The anatomy of a DQG certificate for ClMgF, (8e, 8o)

The model geometry is linear, with these bond lengths in Å: Mg–F 1.75; Mg–Cl 2.19. H is the Coulomb Hamiltonian of 8 electrons in the 8 natural orbitals of a ¹A₁ CASSCF/def2-SVP solution, with 15 inner orbitals (9 a₁, 3 b₁, 3 b₂) kept full. This finite model is defined by its integrals in double precision, and its lower bounds say nothing about the continuum.

Orbitals (C2v labels; main atomic weights; outer means beyond the valence shells):
1 (a₁): σ on Cl; Cl 3p 68%, Cl 3s 20%
2 (b₁), 3 (b₂): F 2pπ
4 (a₁): σ on F; F 2p 87%
5 (a₁): partly outer F pσ
6 (b₁), 7 (b₂): outer F pπ
8 (a₁): partly outer σ

The determinant Φ with occupations |22220000⟩ lies at −758.3994 hartree. E is H's lowest singlet eigenvalue, in millihartree (mEh) from there, and −E will be called the correlation energy. Which spin and symmetry blocks of the D, Q and G conditions carry the lower bound, and which squares hold its slack?

Energy bounds are rounded outwards (lower ones down, upper ones up). The gaps and percentages that follow come from the printed numbers, except the channels' shares in Φ and Ψ, which are rounded to add up to 100%.

⟨H⟩ is linear in the one- and two-electron density matrices (the moments), so its minimum under conditions that every state obeys is a lower bound, here certified in interval arithmetic. The minimizing moments are called the optimum. With annihilators a, occupations n = a†a and their total N, ⟨B†B⟩ ≥ 0 for any linear combination B of monomials aa (D), a†a† (Q) or a†a (G). For aaa (T1) or a†aa (T2), the three-electron terms cancel in ⟨B†B + BB†⟩ ≥ 0. T2′ is ⟨B†B + CC†⟩ ≥ 0, where C is of type a†aa and B adds single annihilators to it. The moments are spin-invariant, and obey the sum rules ⟨X(N − 8)⟩ = ⟨XS_z⟩ = 0 for X = 1 or a†a. So the 8 electrons form 10 singlet and 18 triplet pairs, as do the 8 holes. The singlet operators are P(p,q) = (a_p↑a_q↓ + a_q↑a_p↓)/√2, P(p,p) = a_p↑a_p↓ and C(p,q) = (a†_p↑a_q↑ + a†_p↓a_q↓)/√2, and the triplets are represented by R(p,q) = a_p↑a_q↑ and M(p,q) = a†_p↑a_q↓. Each condition thus splits into a singlet and a triplet channel, which are matrices with a row for each operator.

Full CI (492 ¹A₁ functions) gives a state Ψ with the leading weights |22220000⟩ 0.967, |21120110⟩ 0.0059, |21211100⟩ 0.0055, |22111010⟩ 0.0055, |22202000⟩ 0.0037, |02220002⟩ 0.0035 and occupations 1.992, 1.980, 1.980, 1.980, 0.020, 0.020, 0.020, 0.008. Ψ proves E ≤ −105.699 and is numerically exact, so a lower bound's gap to that is its own slack. DQG gives E ≥ −107.442 in 0.1 s, a gap of 1.743 mEh, or 1.6% of the correlation energy.

The multipliers found write H − L = Σ w B†B, with L the bound and w ≥ 0 in mEh, up to the sum rules and the spin average. So in Φ the squares add up to −L = 107.442 mEh. These are the largest, with the leading terms of each normalized B (all such details are uncertified).
block | terms of B that annihilate Φ | its other terms | w | ⟨B†B⟩ in Φ | product
G singlet A₁ | −0.43 C(4,5) + 0.41 C(8,8) + 0.40 C(2,6) + … | 0.43 C(1,1) − 0.15 C(4,4) − 0.15 C(2,2) − 0.15 C(3,3) + 0.09 C(6,2) + … | 2705 | 0.023 | 62.2
G singlet A₁ | 0.42 C(8,8) + 0.39 C(4,5) − 0.37 C(2,6) + … | 0.45 C(1,1) − 0.15 C(2,2) − 0.15 C(3,3) − 0.15 C(4,4) − 0.08 C(6,2) + … | 1087 | 0.019 | 20.7
G triplet A₁ | 0.51 M(4,5) − 0.50 M(2,6) + 0.50 M(3,7) + … | −0.05 M(5,4) + 0.04 M(6,2) − 0.04 M(7,3) − 0.02 M(8,1) + … | 1298 | 0.0062 | 8.05
G triplet A₁ | 0.75 M(1,8) − 0.33 M(8,8) − 0.26 M(4,5) + … | −0.05 M(8,1) + 0.03 M(5,4) − 0.02 M(6,2) + 0.02 M(7,3) − 0.01 M(5,1) | 1098 | 0.0040 | 4.39
That is 89% of the sum.

In Ψ they add up to the gap, and the bound would be exact if every B annihilated Ψ. These are the largest there.
block | terms of B that annihilate Φ | its other terms | w | ⟨B†B⟩ in Ψ | product
G singlet A₁ | −0.43 C(4,5) + 0.41 C(8,8) + 0.40 C(2,6) + … | 0.43 C(1,1) − 0.15 C(4,4) − 0.15 C(2,2) − 0.15 C(3,3) + 0.09 C(6,2) + … | 2705 | 0.00015 | 0.406
G singlet A₁ | 0.42 C(8,8) + 0.39 C(4,5) − 0.37 C(2,6) + … | 0.45 C(1,1) − 0.15 C(2,2) − 0.15 C(3,3) − 0.15 C(4,4) − 0.08 C(6,2) + … | 1087 | 0.00023 | 0.250
G singlet A₁ | 0.75 C(4,5) + 0.42 C(2,6) − 0.42 C(3,7) + … | 0.12 C(4,4) − 0.06 C(2,2) − 0.06 C(3,3) + … | 703 | 0.00019 | 0.134
G singlet B₁ | 0.68 C(4,6) − 0.65 C(2,5) + 0.23 C(5,6) + … | none above 0.01 | 697 | 0.00019 | 0.132
That is 53% of the sum.

Each channel's share of those two sums, over all its squares before rounding, and the bound without it:
channel | rows | in Φ | in Ψ | E ≥ without it | factor on the gap
D singlet | 36 | 3% | 2% | −110.14 | ×2.55
D triplet | 28 | < 1% | 3% | −107.79 | ×1.20
Q singlet | 36 | 4% | 3% | −110.58 | ×2.80
Q triplet | 28 | < 1% | < 1% | −107.446 | ×1.00
G singlet | 64 | 80% | 86% | −602 | ×285
G triplet | 64 | 13% | 6% | −113.89 | ×4.70

Without the G singlet, the optimum violates G, for example on orbitals 2, 3 [F 2pπ] and 6, 7 [outer F pπ]. Take B₁ = a†₇↑a₃↑, B₂ = a†₇↓a₃↓ and B₃ = a†₂↑a₆↑.
rounded mean of | Ψ | optimum
B₁†B₁ = n₃↑(1−n₇↑) = n₃↑ − n₃↑n₇↑ | 0.990 | 0.931
B₂†B₂ = n₃↓(1−n₇↓) = n₃↓ − n₃↓n₇↓ | 0.990 | 0.931
B₃†B₃ = (1−n₂↑)n₆↑ = n₆↑ − n₂↑n₆↑ | 0.009 | 0.069
B₁†B₂ = a†₃↑a₇↑a†₇↓a₃↓ = −a†₃↑a†₇↓a₇↑a₃↓ | 0.005 | 0.001
B₁†B₃ = a†₃↑a₇↑a†₂↑a₆↑ = a†₂↑a†₃↑a₇↑a₆↑ | 0.033 | 0.251
B₂†B₃ = a†₃↓a₇↓a†₂↑a₆↑ = a†₂↑a†₃↓a₇↓a₆↑ | 0.043 | 0.251
For B = B₁ + B₂ − 3B₃, the last column gives ⟨B†B⟩ = 0.931 + 0.931 + 9×0.069 + 2×0.001 − 6×0.251 − 6×0.251 = −0.527, against 1.615 in Ψ.

Without the G triplet, the optimum violates G, for example on orbital 1 [σ on Cl]. For B = a†₁↑a₁↓, B†B = (1−n₁↑)n₁↓ = n₁↓ − n₁↑n₁↓ has the rounded mean 0.0000 in Ψ, but −0.0007 in that optimum.

Without the Q singlet, the optimum violates Q, for example on orbitals 4 [σ on F] and 5 [partly outer F pσ]. Take B₁ = a†₅↑a†₅↓ and B₂ = a†₄↑a†₄↓.
rounded mean of | Ψ | optimum
B₁†B₁ = (1−n₅↑)(1−n₅↓) = 1 − n₅↑ − n₅↓ + n₅↑n₅↓ | 0.9840 | 0.9851
B₂†B₂ = (1−n₄↑)(1−n₄↓) = 1 − n₄↑ − n₄↓ + n₄↑n₄↓ | 0.0041 | 0.0028
B₁†B₂ = a₅↓a₅↑a†₄↑a†₄↓ = a†₄↑a†₄↓a₅↓a₅↑ | −0.0614 | −0.0693
In the last column the cross term's size exceeds the Cauchy–Schwarz limit √(0.9851×0.0028) = 0.0525. For B = B₁ + 11B₂, ⟨B†B⟩ = 0.9851 + 121×0.0028 − 22×0.0693 = −0.2007, against 0.1293 in Ψ.

Without the D singlet, the optimum violates D, for example on orbitals 4 [σ on F] and 5 [partly outer F pσ]. Take B₁ = a₄↓a₄↑ and B₂ = a₅↓a₅↑.
rounded mean of | Ψ | optimum
B₁†B₁ = n₄↑n₄↓ | 0.9844 | 0.9851
B₂†B₂ = n₅↑n₅↓ | 0.0041 | 0.0037
B₁†B₂ = a†₄↑a†₄↓a₅↓a₅↑ | −0.0614 | −0.0698
In the last column the cross term's size exceeds the Cauchy–Schwarz limit √(0.9851×0.0037) = 0.0604. For B = B₁ + 11B₂, ⟨B†B⟩ = 0.9851 + 121×0.0037 − 22×0.0698 = −0.1028, against 0.1297 in Ψ.

Without the D triplet, the optimum violates D, for example on orbitals 2, 3 [F 2pπ] and 6, 7 [outer F pπ]. Take B₁ = a₇↑a₃↑ and B₂ = a₆↑a₂↑.
rounded mean of | Ψ | optimum
B₁†B₁ = n₃↑n₇↑ | 0.00035 | 0.00003
B₂†B₂ = n₂↑n₆↑ | 0.00035 | 0.00003
B₁†B₂ = a†₃↑a†₇↑a₆↑a₂↑ | 0.00014 | 0.00023
In the last column the cross term's size exceeds the Cauchy–Schwarz limit √(0.00003×0.00003) = 0.00003. For B = B₁ − B₂, ⟨B†B⟩ = 0.00003 + 0.00003 − 2×0.00023 = −0.00040, against 0.00042 in Ψ.

Dropping a single symmetry block of G gives these lower bounds, and factors on the gap.
symmetry | rows | singlet | triplet
A₁ | 24 | −602 (×285) | −113.83 (×4.66)
A₂ | 8 | −110.98 (×3.03) | −107.451 (×1.01)
B₁ | 16 | −112.44 (×3.87) | −107.449 (×1.00)
B₂ | 16 | −112.44 (×3.87) | −107.449 (×1.00)

Adding three-index channels to DQG, one at a time:
added | rows | E ≥ | gap closed | seconds
T1 doublet | 168 | −106.970 | 27% | 0.3
T1 quartet | 56 | −107.240 | 12% | 0.2
T2′ doublet | 520 | −105.920 | 87% | 1.4
T2′ quartet | 224 | −106.976 | 27% | 0.3
all four | 968 | −105.920 | 87% | 2.1